A waveguide of width 2 with one bulge

x | 0 | 1 | 3 | 7 | 9 | 13 | 19 | 22 | 23 | 25
ceiling | 2 | 1 | −1 | −1 | −2 | −1 | −1 | −3 | −6 | −4
floor | 0 | −1 | −2 | −3 | −4 | −5 | −4 | −6 | −7 | −6

Two hard walls run straight between these heights, and level beyond them. Bound the eigenvalues λₙ of −∇² below the continuum.

Bounds are rounded outwards (lower ones down, upper ones up), and all levels with the potential V are rounded down. Gaps and percentages come from the printed numbers, and those over 300% keep two significant digits.

The continuum's edge is π²/4 = 2.467401. A cross-section of width w costs at least V = π²/w², so the lowest level of −f″ + Vf is a lower bound. Trial states f(x) times the local transverse ground state instead see W = V + (π²(a² + ab + b²)/3 + (a − b)²/4)/w², where a and b are the floor's and ceiling's slopes. So every level of −f″ + Wf is an upper bound (Born–Huang).

x | w | a, b | Ww²
0 to 1 | 2 | −1, −1 | 2π² = 19.74
1 to 3 | 2 to 1 | −1/2, −1 | 19π²/12 + 1/16 = 15.69
3 to 7 | 1 to 2 | −1/4, 0 | 49π²/48 + 1/64 = 10.09
7 to 9 | 2 | −1/2, −1/2 | 5π²/4 = 12.34
9 to 13 | 2 to 4 | −1/4, 1/4 | 49π²/48 + 1/16 = 10.14
13 to 19 | 4 to 3 | 1/6, 0 | 109π²/108 + 1/144 = 9.968
19 to 22 | 3 | −2/3, −2/3 | 13π²/9 = 14.26
22 to 23 | 3 to 1 | −1, −3 | 16π²/3 + 1 = 53.64
23 to 25 | 1 to 2 | 1/2, 1 | 19π²/12 + 1/16 = 15.69

At the energy edge − κ², the solution that decays on the left starts with f′/f = κ. By Sturm, a level lies lower exactly if f has a node or ends with f′/f < −κ. In unit steps, integrate with each step's least V at κ = 1.3, and with its largest W at κ = 1.2. The integration carries unrounded values.

to x | w there | least V | f′/f | largest W | f′/f
1 | 2 | 2.467 | 1.300 | 4.935 | 1.958
2 | 3/2 | 2.467 | 1.300 | 6.973 | 2.434
3 | 1 | 4.386 | 1.884 | 15.689 | 3.828
4 | 5/4 | 6.317 | 2.349 | 10.091 | 3.012
5 | 3/2 | 4.386 | 1.909 | 6.458 | 2.336
6 | 7/4 | 3.223 | 1.577 | 4.485 | 1.870
7 | 2 | 2.467 | 1.319 | 3.295 | 1.522
8 | 2 | 2.467 | 1.301 | 3.084 | 1.439
9 | 2 | 2.467 | 1.300 | 3.084 | 1.434
10 | 5/2 | 1.579 | 0.952 | 2.534 | 1.244
11 | 3 | 1.097 | 0.667 | 1.622 | 0.853
12 | 7/2 | 0.806 | 0.418 | 1.126 | 0.520
13 | 4 | 0.617 | 0.172 | 0.828 | 0.196
14 | 23/6 | 0.617 | 0.002 | 0.678 | −0.164
15 | 11/3 | 0.672 | −0.107 | 0.741 | −0.587
16 | 7/2 | 0.734 | −0.170 | 0.814 | −2.226
17 | 10/3 | 0.806 | −0.170 | 0.897 | node
18 | 19/6 | 0.888 | −0.076 | 0.994 | –
19 | 3 | 0.984 | 0.127 | 1.108 | –
20 | 3 | 1.097 | 0.373 | 1.584 | –
21 | 3 | 1.097 | 0.495 | 1.584 | –
22 | 3 | 1.097 | 0.541 | 1.584 | –
23 | 1 | 1.097 | 0.557 | 53.638 | –
24 | 3/2 | 4.386 | 1.854 | 15.689 | –
25 | 2 | 2.467 | 1.334 | 6.973 | –

The first ends above −1.3 with no node, so no level is below 0.7774. The second has a node, so λ₁ ≤ 1.028. These and finer steps give these levels, where with V only the first is a bound:

step | levels with V | with W
1 | 0.7959, 1.087, 1.343, 1.640, 2.012, 2.4221 | 0.9151, 1.290, 1.706, 2.138
1/4 | 0.8301, 1.131, 1.403, 1.737, 2.142 | 0.8698, 1.230, 1.633, 2.047
1/32 | 0.8411, 1.145, 1.421, 1.766, 2.180 | 0.8579, 1.214, 1.614, 2.024, 2.4425

Cutting off a lead 1.5 widths down with a Robin wall of coefficient κ leaves a tail that costs at least its threshold minus κ². So λₙ is at least the smaller of that and the cut region's n-th level, which finite elements bound by Lehmann–Goerisch. The same functions, with tails that decay at the rate κ, give upper bounds. Binding is the edge minus the upper bound.

n | κ | lower | upper | binding/edge | gap/binding
1 | 1.27 | 0.853858 | 0.853859 | 65.4% | 6.2×10⁻⁵%
2 | 1.126 | 1.19898 | 1.19899 | 51.4% | 0.00079%
3 | 0.9407 | 1.58222 | 1.58223 | 35.9% | 0.0011%
4 | 0.6994 | 1.97800 | 1.97801 | 19.8% | 0.0020%
5 | 0.3094 | 2.37163 | 2.37164 | 3.88% | 0.010%

Neumann cuts at x = 0 and 25 leave level 6 at or above 2.830, so exactly five levels lie below the edge. Of the binding energies of the first five, in steps of 1/32, V gives 101%, 104%, 118%, 143% and 300%, and W gives 100%, 99%, 96%, 91% and 26%.